A bulk donor with spin–orbit coupling along one axis, in a Zeeman field

In effective atomic units, H = ½p² + 0.2σ_yp_z − 0.05σ_z − 1/r, with Pauli matrices σ. Enclose E, the lowest level with L_z = m = 0 and odd parity under z → −z combined with σ_z, in the 3D continuum.

Bounds, including intermediate ones, are rounded outwards (lower ones down, upper ones up), and each ε up to which W ≥ 0 is proved is rounded down. Gaps and percentages come from the printed numbers.

Without the attraction, H₀ has the lowest band ½p² − √((0.2p_z)² + 0.05²). At its minimum the spin lies along the field, and the energy is E₀ = −0.05.

Absorbing the coupling into a matrix gauge field costs at most 0.04/2, so the diamagnetic inequality gives E ≥ −0.5 − 0.02 − 0.05 = −0.57. Giving 0.415p² to the attraction puts its lowest level in this sector, n = 1, at −0.5/0.83. Then the band of H₀ − 0.415p² starts at −0.2²/0.34 − 0.17·0.05²/0.08 ≥ −0.1230. Together, E ≥ −0.7255. From above, the trial function e^(−λr) with nℓ, spin = 1s, ↓ has ⟨H⟩ = 0.5λ² − λ + 0.05, and λ = 1 gives E ≤ −0.45.

To prove E ≥ ε, show that H − ε has no negative eigenvalue. For a share t of the kinetic energy, write H − ε = [t(p² + λ²)/2 − 1/r] + W. The bracket is diagonal in the Sturmians, which are Coulomb functions with the common exponent λ and ⟨1/r⟩ = 1. Its entries are tλn − 1, with n = radial nodes + ℓ + 1, so only the first few are negative. If W ≥ 0, then W ≥ WP(PWP)⁻¹PW for any projector P (Aronszajn), and with P on a few Sturmians that leaves a finite matrix. For one function φ, with w = ⟨s, Wφ⟩ on each Sturmian s, the determinant changes sign, so that one negative eigenvalue is lifted, if ⟨φ, Wφ⟩ + Σw²/(tλn − 1) < 0. Sturmians left out of a table have w = 0.

Take t = 0.68, λ = 1.1 and ε = −0.488. Then the band of H₀ − 0.34p² starts at −0.2²/0.64 − 0.32·0.05²/0.08 = −0.0725. That is at least ε + tλ²/2 = −0.0766, so W ≥ 0. For the single Sturmian φ with nℓ, spin = 1s, ↓,
  Wφ = [0.352/r − 0.117 + 0.2σ_yp_z − 0.05σ_z]φ.
The table has each operator's element between s and φ at λ = 1. By scaling, w is their sum with the weights −0.117/1.1 ≈ −0.106364, 0.2 and −0.05/1.1 ≈ −0.0454545, plus 0.352 for s = φ.
s (nℓ, spin) | overlap | σ_yp_z | σ_z | w | tλn − 1 | w²/(tλn − 1)
1s, ↓ | 1 | 0 | −1 | 0.29109 | −0.252 | −0.33624
2s, ↓ | −√2/2 | 0 | √2/2 | 0.043070 | 0.496 | 0.0037400
2p, ↑ | 0 | √2/2 | 0 | 0.14142 | 0.496 | 0.040322
The last column and ⟨φ, Wφ⟩ = 0.29109 add up to −0.0011 < 0. That lifts the bracket's only negative entry, so E ≥ −0.488.

A mixture φ = Σ c·s does better, at t = 0.76, λ = 1 and ε = −0.476. Then the band of H₀ − 0.38p² starts at −0.2²/0.48 − 0.24·0.05²/0.08 ≥ −0.09084. That covers ε + tλ²/2 = −0.096. With ⟨X⟩ for ⟨s, Xφ⟩ at λ = 1,
  w = ⟨s, Wφ⟩ = 0.24·n·c − 0.024⟨1⟩ + 0.2⟨σ_yp_z⟩ − 0.05⟨σ_z⟩.
s (nℓ, spin) | c | ⟨1⟩ | ⟨σ_yp_z⟩ | ⟨σ_z⟩ | w | tλn − 1 | w²/(tλn − 1)
1s, ↓ | 6 | 6.0000 | −0.70711 | −6.0000 | 1.4546 | −0.24 | −8.8161
2s, ↓ | 0 | −4.2426 | 0 | 4.2426 | −0.11031 | 0.52 | 0.0234
2p, ↑ | −1 | −2.0000 | 4.2426 | −2.0000 | 0.51652 | 0.52 | 0.51306
3s, ↓ | 0 | 0 | 0.40825 | 0 | 0.081650 | 1.28 | 0.00521
3p, ↑ | 0 | 1.0000 | 0 | 1.0000 | −0.074000 | 1.28 | 0.00428
3d, ↓ | 0 | 0 | 1.1547 | 0 | 0.23094 | 1.28 | 0.0417
Here Σ cw = 8.211 and the last column sums to −8.228. Their total is negative, so E ≥ −0.476.

Now P takes all Sturmians with n ≤ N. The upper bound is Rayleigh–Ritz's in the same shells, with its own λ, and both are checked in interval arithmetic.
N | functions | λ | t | lower | upper | gap/binding | seconds, given λ
1 | 1 | 1 | 0.77 | −0.4833 | −0.450 | 0.078 | 0.009
2 | 3 | 0.95 | 0.8 | −0.47502 | −0.47394 | 0.0025 | 0.009
3 | 6 | 1 | 0.76 | −0.4747346 | −0.474713 | 5.1e-5 | 0.009
5 | 15 | 1 | 0.76 | −0.4747313768 | −0.4747313706 | 1.5e-8 | 0.009
The binding energy obeys 0.4247313706 ≤ E₀ − E ≤ 0.4247313768, and relative gaps use its lower end. The earlier lower bounds fall short of the best upper one by 22% (diamagnetic inequality), 59% (shared kinetic energy), 3.1% (one-function projection) and 0.30% (mixture).

Perturbation theory from −1/2 adds 0.05 at first order, and −0.02 (ℓ = 1) at second order. Its total, −0.47000, is above the best upper bound by 1.1% of the binding energy.

At N = 3 and λ = 1, a small t leaves more Sturmians with tλn < 1, and a large t makes W ≥ 0 fail sooner:
t | 1/(tλ) | W ≥ 0 is proved up to ε = | lower
0.08 | 12.5 | −0.0900 | none found
0.2 | 5.00 | −0.1500 | none found
0.4 | 2.50 | −0.2521 | −0.474789
0.76 | 1.32 | −0.4709 | −0.4747346
0.88 | 1.14 | −0.6105 | −0.611

The best Ritz function's moments (uncertified), with the first trial's in brackets, are ⟨1/r⟩ ≈ 0.989 (1.00), ⟨r⟩ ≈ 1.53 (1.50), ⟨σ_yp_z⟩ ≈ −0.243 (0) and ⟨σ_z⟩ ≈ −0.881 (−1.00). The weights of ℓ = 0, 1 and 2 are 0.9395, 0.0594 and 0.0011.

Other levels, bounded the same way:
sector | level | lower | upper | level − E ≥ | ≤
m = 0, even parity | 1 | −0.56687 | −0.56685 | −0.09214 | −0.09211
m = 1, even parity | 1 | −0.18516 | −0.18515 | 0.28957 | 0.28959
m = 1, odd parity | 1 | −0.13519 | −0.13518 | 0.33954 | 0.33956

The sector's lowest level of H + gσ_z is concave in g, and its slope is the mean ⟨σ_z⟩. So the chords between lower bounds at ±g and E ≤ −0.4747313706 enclose that mean.
g | lower at g | lower at −g | mean ≥ | ≤
0.01 | −0.4836014724 | −0.4659829747 | −0.888 | −0.874
0.002 | −0.4764962531 | −0.4729713562 | −0.8825 | −0.8800
0.0002 | −0.4749076484 | −0.4745551538 | −0.88139 | −0.88108